Frustrated array of π junctions at offset charge 1/2 on the face-centred cubic lattice: moment bootstrap

On the infinite face-centred cubic lattice, each site has a phase θ and an integer charge n = −i∂/∂θ. A site has 12 neighbours. With ν = n − 1/2 and θ_ij = θ_i − θ_j,
H = ½ Σ ν_i² + (1/8) Σ_⟨ij⟩ cos θ_ij.
Bound the ground-state energy per site, e.

Bounds and proved ranges are rounded outwards (lower ends down, upper ends up). Gaps come from the rounded bounds.

A first lower bound is an uncertainty relation. Let C + iS = −(1/8) Σ_j exp i(θ − θ_j) around a site, so that C² + S² ≤ 9/4. For A = ν − i(1/2)S, A†A ≥ 0 reads ν² ≥ ½C − ¼S². A site's energy is at least ½ν² − ½C ≥ (1/8)C² − ¼C − 9/32, so e ≥ −13/32. Using instead ν² ≥ 1/4 and C ≤ 3/2 gives −5/8.

Trial states give the upper bounds 0.0457 from a mean-field product with ⟨n⟩ = 0.50 and |⟨exp iθ⟩| = 0.62; 0.0418 from a product of clusters of 4 sites.

The bootstrap works with the moments of a large periodic lattice's ground state, which stays a ground state when averaged over the space group, complex conjugation, the global phase and (θ, ν) → (−θ, −ν). Let 1 be a neighbour of site 0, with a prime for another such neighbour, and average over the choices. Products are Weyl-ordered. Then
e = ½⟨ν²⟩ + ¾⟨cos(θ₀ − θ₁)⟩.
Minimizing this under constraints that the ground state obeys gives a lower bound. For any operators O, the matrix ⟨O†O′⟩ is positive (positivity), and ⟨[H, O]⟩ = 0 (stationarity). As no O can lower the energy, the matrix G(O, O′) = ½⟨O†[H, O′] + O′†[H, O]⟩ is positive too (stability). For example,
⟨[H, ν₀ exp i(θ₀ − θ₁)]⟩ = 1/16 + (11/16)⟨cos(θ₁ − θ₁′)⟩ − ⟨ν₀ν₁ cos(θ₀ − θ₁)⟩ + ⟨ν₀² cos(θ₀ − θ₁)⟩ − (1/16)⟨cos(2θ₀ − 2θ₁)⟩ − (11/16)⟨cos(2θ₀ − θ₁ − θ₁′)⟩ = 0
G(ν, ν) = −¾⟨cos(θ₀ − θ₁)⟩
G(exp(iθ), exp(iθ)) = 1/2
G(ν exp(iθ), ν exp(iθ)) = 1/8 + (3/2)⟨ν²⟩ − ¾⟨cos(θ₀ − θ₁)⟩
G(exp(iθ), ν exp(iθ)) = 1/4 + ⟨ν²⟩

The first rung is positivity for the operators 1, ν₀, and ν_j and exp ±iθ_0j for the 12 neighbours j of site 0. Later rungs add stationarity and stability, which grow with the moments in use, and these groups of operators (not counting any that the first rung has):
phases (13 operators): exp iθ within one step
doubles (24 operators): exp 2iθ_ij on bonds at site 0
kicks (74 operators): exp iθ_i times 1, ν_i, ν_j or exp iθ_ij on the same bonds
currents (48 operators): ν_i exp ±iθ_ij there
integers: ⟨O†N(N − 1)O′⟩ is positive for phase factors O, as N = n₀ or n₀ + n_j is a whole number
Each dual certificate is checked in interval arithmetic. Its residual is controlled by a priori bounds from ⟨ν²⟩ ≤ 1.8, which holds because e is at most the energy of n = 0.

Each row keeps the earlier constraints. Where there was a choice, the first column shows the gap that each candidate would leave, and the best was taken. Gaps to 0.0418 are relative to the best trial state's gain over the state n = 0, which is 1/8 − 0.0418 = 0.0832.
gap if added | added | moments | largest matrix | e ≥ | gap | seconds (other candidates excluded)
– | first rung | 14 | 38 | −0.1121 | 185% | 0.01
phases 185%, doubles 185%, kicks 122%, currents 122%, integers 139%, stationarity 185%, stability 185% | kicks | 44 | 74 | −0.0593 | 122% | 0.06
phases 122%, doubles 122%, currents 122%, integers 78%, stationarity 120%, stability 121% | integers | 139 | 74 | −0.0230 | 78% | 0.09
phases 78%, doubles 78%, currents 75%, stationarity 74%, stability 77% | stationarity | 139 | 74 | −0.0198 | 74% | 0.08
phases 74%, doubles 74%, currents 73%, stability 68% | stability | 335 | 74 | −0.0144 | 68% | 0.5
phases 68%, doubles 68%, currents 63% | currents | 335 | 86 | −0.0106 | 63% | 1
phases 63%, doubles 63% | doubles | 428 | 110 | −0.0102 | 63% | 2
– | phases | 428 | 110 | −0.0102 | 63% | 2
The last rung has 34 stationarity equations. Its gap is 116% without integers, 73% without stability, 68% without stationarity, 68% without currents, 66% without kicks and still 63% without doubles or without phases.

Some optimal moments of the first and last rungs follow. They are uncertified, and quantities at an optimum use their unrounded values. Extremizing a moment on the last rung, with the energy held below the best trial state's, proves a range for it. A dash marks a first-rung moment that isn't in e.
moment | first rung | last rung | proved range
⟨ν²⟩ | 0.09 | 0.27 | 0.25 to 0.40
⟨cos(θ₀ − θ₁)⟩ | −0.209 | −0.191 | −0.209 to −0.113
⟨ν₀ν₁⟩ | – | −0.02 | −0.10 to 0.21
⟨cos(2θ₀ − 2θ₁)⟩ | – | 0.03 | −0.12 to 0.14
At the last optimum, G(exp(iθ), ν exp(iθ))² ≤ G(exp(iθ), exp(iθ)) G(ν exp(iθ), ν exp(iθ)) reads 0.516² ≤ 0.500 × 0.666. In all, −0.0102 ≤ e ≤ 0.0418.

With kicks, integers, stationarity, stability and currents added, at other Josephson couplings:
factor | e ≥ | trial state's e | ⟨ν²⟩
1/4 | 0.095 | 0.108 | 0.250 to 0.281
1/2 | 0.062 | 0.088 | 0.251 to 0.317
2 | −0.173 | −0.074 | 0.25 to 0.54
4 | −0.52 | −0.37 | 0.29 to 0.73